The hyperfine ground state of a copper complex with 12 nuclei

A spin 1/2, S₁, has H = Σ A S₁·I (model values, MHz) with 8 × ³⁵Cl (I = 3/2, A = 15), 2 × ³⁵Cl (I = 3/2, A = 8), 1 × ¹⁴N (I = 1, A = 1) and 1 × ⁶³Cu (I = 3/2, A = −20). Bound the lowest energy E₀.

Bounds are rounded outwards (lower ones down, upper ones up), term by term in the sums for δ. Errors come from the printed bounds.

E₀ is at least the sum of the minima of H's parts, and for spins a ≤ b a dot product lies between −a(b+1) and ab. Nucleus by nucleus, E₀ ≥ −8×15×(1/2)×(3/2 + 1) − 2×8×(1/2)×(3/2 + 1) − 1×(1/2)×(1 + 1) − 20×(1/2)×(3/2) = −186.

Call the groups' total spins S₂ to S₅. A star of bonds has no sign problem, so by Perron–Frobenius the ground state has each at its largest size, K = 8×3/2 = 12 for S₂, 2×3/2 = 3 for S₃, 1 for S₄ and 3/2 for S₅. Lieb–Mattis gives its total spin, S = |12 + 3 + 1 − 3/2 − 1/2| = 14. The collinear state gives E₀ ≤ −(1/2)×(15×12 + 8×3 + 1×1 + 20×3/2) = −117.5, and group by group E₀ ≥ −15×(1/2)×(12 + 1) − 8×(1/2)×(3 + 1) − 1×(1/2)×(1 + 1) − 20×(1/2)×(3/2) = −129.5.

Slice the couplings into nested layers, each with one coupling to a sum of spins S(…):
  7 S₁·S₂ ≥ −7×(1/2)×(12 + 1) = −45.5
  7 S₁·S(2,3) ≥ −7×(1/2)×(15 + 1) = −56
  S₁·S(2,3,4) ≥ −1×(1/2)×(16 + 1) = −8.5
  −20 S₁·S₅ ≥ −20×(1/2)×(3/2) = −15
So E₀ ≥ −125.

The negative couplings give at least −15, and the positive ones can be treated better. For spin 1/2 and A > 0 the ground state has every group up and the central spin down, mixed with single flip-flops. Its energy is −ΣAK/2 − δ, where the secular equation reads δ = Σ A²K/(2ΣAK + 2δ − A). Here 2ΣAK = 410 and A²K = 15²×12 = 2700, 8²×3 = 192, 1²×1 = 1. The right side falls with δ, so upper and lower bounds alternate, starting from half the largest A:
  δ ≤ 7.5 gives δ ≥ 2700/410 + 192/417 + 1/424 ≥ 6.585 + 0.46 + 0.002 = 7.047
  δ ≥ 7.047 gives δ ≤ 2700/409.094 + 192/416.094 + 1/423.094 ≤ 6.6 + 0.462 + 0.003 = 7.065
So E₀ ≥ −15 − (410/4 + 7.065) = −124.565.

From above, couple spins of sizes a and b to c (a ⊗ b → c), step by step. In a coupled state Sᵢ acts as gᵢS(X) (projection theorem), with g = 1 at first. Joining X to Y adds the energy G times the product S(X)·S(Y), where G = Σ A gᵢgⱼ over the bonds between them:
  Align S(1,5) to 2: g = 1/4 for spin 1/2 and 3/4 for spin 3/2, inner bonds −20×0.75 = −15.
  Align S(2,3) to 15: g = 1/5 for spin 3 and 4/5 for spin 12.
  S(1,5) with S(2,3), 2 ⊗ 15 → 13: product (182 − 6 − 240)/2 = −32, G = 15×(1/4)×(4/5) + 8×(1/5)×(1/4) = 3.4, energy −108.8; g scales by (6 − 32)/182 = −1/7 and 8/7.
  S(1,2,3,5) with S₄, 13 ⊗ 1 → 14: product (210 − 182 − 2)/2 = 13, G = 1×(−1/28) = −1/28, energy −13/28.
So E₀ ≤ −15 − 108.8 − 13/28 < −124.26, with S = 14.

Diagonalizing 49 states certifies −124.547 ≤ E₀ ≤ −124.546 MHz. Measured from the upper end, and relative to the 7.046 that it gains below the collinear state, the errors are 872% for nuclei, 70% for groups, 6.4% for layers, 0.27% for δ and 4.1% for the coupled state. At total Sᶻ = 14, ⟨Sᶻ⟩ ≈ −0.463 for S₁, 11.870 for S₂, 2.986 for S₃, 1.000 for S₄ and −1.393 for S₅.